Six quantum particles joined as a network of 8 bonds: bounds from springs

Six distinguishable particles of mass 1, except that number 1 has mass 2, move in the one-dimensional continuum at zero total momentum. They are bonded along 12, 14, 15, 16, 23, 34, 36, 45, and H = Σpᵢ²/2mᵢ + Σ_bonds v(r), with ħ = 1. Bound the ground-state energy E for v = ln r and v = r.

Bounds are rounded outwards (lower ones down, upper ones up), and the constants in their formulas in the safe direction. Percentages come from the printed numbers.

If the kinetic energy is at least Σap², with each p conjugate to its bond, then E is at least the sum of the lowest levels e(a) of ap² + v. The naive split divides each particle's 1/2m equally among its bonds. Any springs kr²/2 on the bonds give a split that wastes nothing: if their ground state has ⟨r²⟩ = (1/2)D on a bond, then a = kD²/2 and p = Σₗ⟨rₗ·r⟩pₗ/⟨r²⟩ (optimized Hall–Post). In the tables D, a and e are rounded down in turn, and sums count each bond of a row. For k = 1 the normal modes' z = ω² solve (z − 2)(2z⁴ − 24z³ + 102z² − 181z + 112) = 0, and are 1.42, 2, 2.47, 3.34, 4.77, so Σω = ΣD ≈ 8.19.
bonds | naive a | D | a
12, 16 | 1/16 + 1/4 = 5/16 | 0.97451 | 0.47483
14 | 1/16 + 1/6 = 11/48 | 0.85515 | 0.36564
15 | 1/16 + 1/4 = 5/16 | 0.95388 | 0.45494
23, 36 | 1/4 + 1/6 = 5/12 | 1.12558 | 0.63346
34 | 1/6 + 1/6 = 1/3 | 1.07802 | 0.58106
45 | 1/6 + 1/4 = 5/12 | 1.10260 | 0.60786

For v = ln r, scaling gives e(a) ≥ −0.529838 + (ln a)/2. The best springs obey k ∝ 1/D, solved by iteration (0.05 s) and rounded.
bond | naive e | e at k = 1 | tuned k | D | a | e
12 (×2) | −1.1115 | −0.9023 | 0.84 | 1.0853 | 0.4947 | −0.8818
14 | −1.2665 | −1.0329 | 1 | 0.9091 | 0.4132 | −0.9718
15 | −1.1115 | −0.9237 | 0.88 | 1.0357 | 0.4719 | −0.9054
23 (×2) | −0.9676 | −0.7582 | 0.69 | 1.3198 | 0.6009 | −0.7846
34 | −1.0792 | −0.8013 | 0.74 | 1.2328 | 0.5623 | −0.8177
45 | −0.9676 | −0.7788 | 0.73 | 1.2393 | 0.5605 | −0.8194
Summing over bonds gives E ≥ −8.5830 (naive), −6.8577 (k = 1) and −6.8471 (tuned k). Parabolas α + 4.83 kr²/2 that touch v lie above it, so envelope theory gives Σα + (1/2)Σω ≤ −9.3821 + 3.6413 × √4.83, and E ≤ −1.3795. A Gaussian with variances sD has ⟨H⟩ ≤ 0.91031/s + 4 ln s − 4.5401, so E ≤ −6.4611 at s = 0.228. Write it as exp(−ρ²/4s). Any function of this hyperradius ρ sees at most −0.72825∇² + 8 ln ρ − 10.125 in 5 dimensions, the operator that reproduces those terms, so E ≤ −6.5820. A sum of 50 Gaussians reaches −6.7086 (12 s).
Thus −6.8471 ≤ E ≤ −6.7086. Relative to ⟨T⟩ = 4, the three splits fall short by 47%, 3.7% and 3.5%, and the envelope misses by 133%. Tuning the springs closes 7% of the gap left at k = 1.

For v = r, scaling gives e(a) ≥ 1.01879 a^(1/3). The best springs obey k ∝ 1/√D, solved by iteration (0.04 s) and rounded.
bond | naive e | e at k = 1 | tuned k | D | a | e
12 (×2) | 0.6913 | 0.79481 | 0.93 | 1.02039 | 0.48415 | 0.79997
14 | 0.6234 | 0.72851 | 1 | 0.87920 | 0.38649 | 0.74210
15 | 0.6913 | 0.78355 | 0.94 | 0.99091 | 0.46149 | 0.78729
23 (×2) | 0.7609 | 0.87496 | 0.85 | 1.20657 | 0.61871 | 0.86812
34 | 0.7063 | 0.85014 | 0.88 | 1.14197 | 0.57380 | 0.84658
45 | 0.7609 | 0.86301 | 0.87 | 1.16255 | 0.58791 | 0.85347
Summing over bonds gives E ≥ 5.6863 (naive), 6.56475 (k = 1) and 6.56562 (tuned k). Parabolas α + 1.73 kr²/2 that touch v lie above it, so envelope theory gives Σα + (1/2)Σω ≤ 2.5587 + 3.8881 × √1.73, and E ≤ 7.6727. A Gaussian with variances sD has ⟨H⟩ ≤ 0.97202/s + 6.6202 √s, so E ≤ 6.6005 at s = 0.442. Functions of its hyperradius see at most −0.77762∇² + 3.1115 ρ in 5 dimensions, so E ≤ 6.5878. A sum of 50 Gaussians reaches 6.5775 (13 s).
Thus 6.56562 ≤ E ≤ 6.5775. Relative to the best upper bound, the three splits fall short by 14%, 0.19% and 0.18%, and the envelope misses by 17%. Tuning the springs closes 7% of the gap left at k = 1.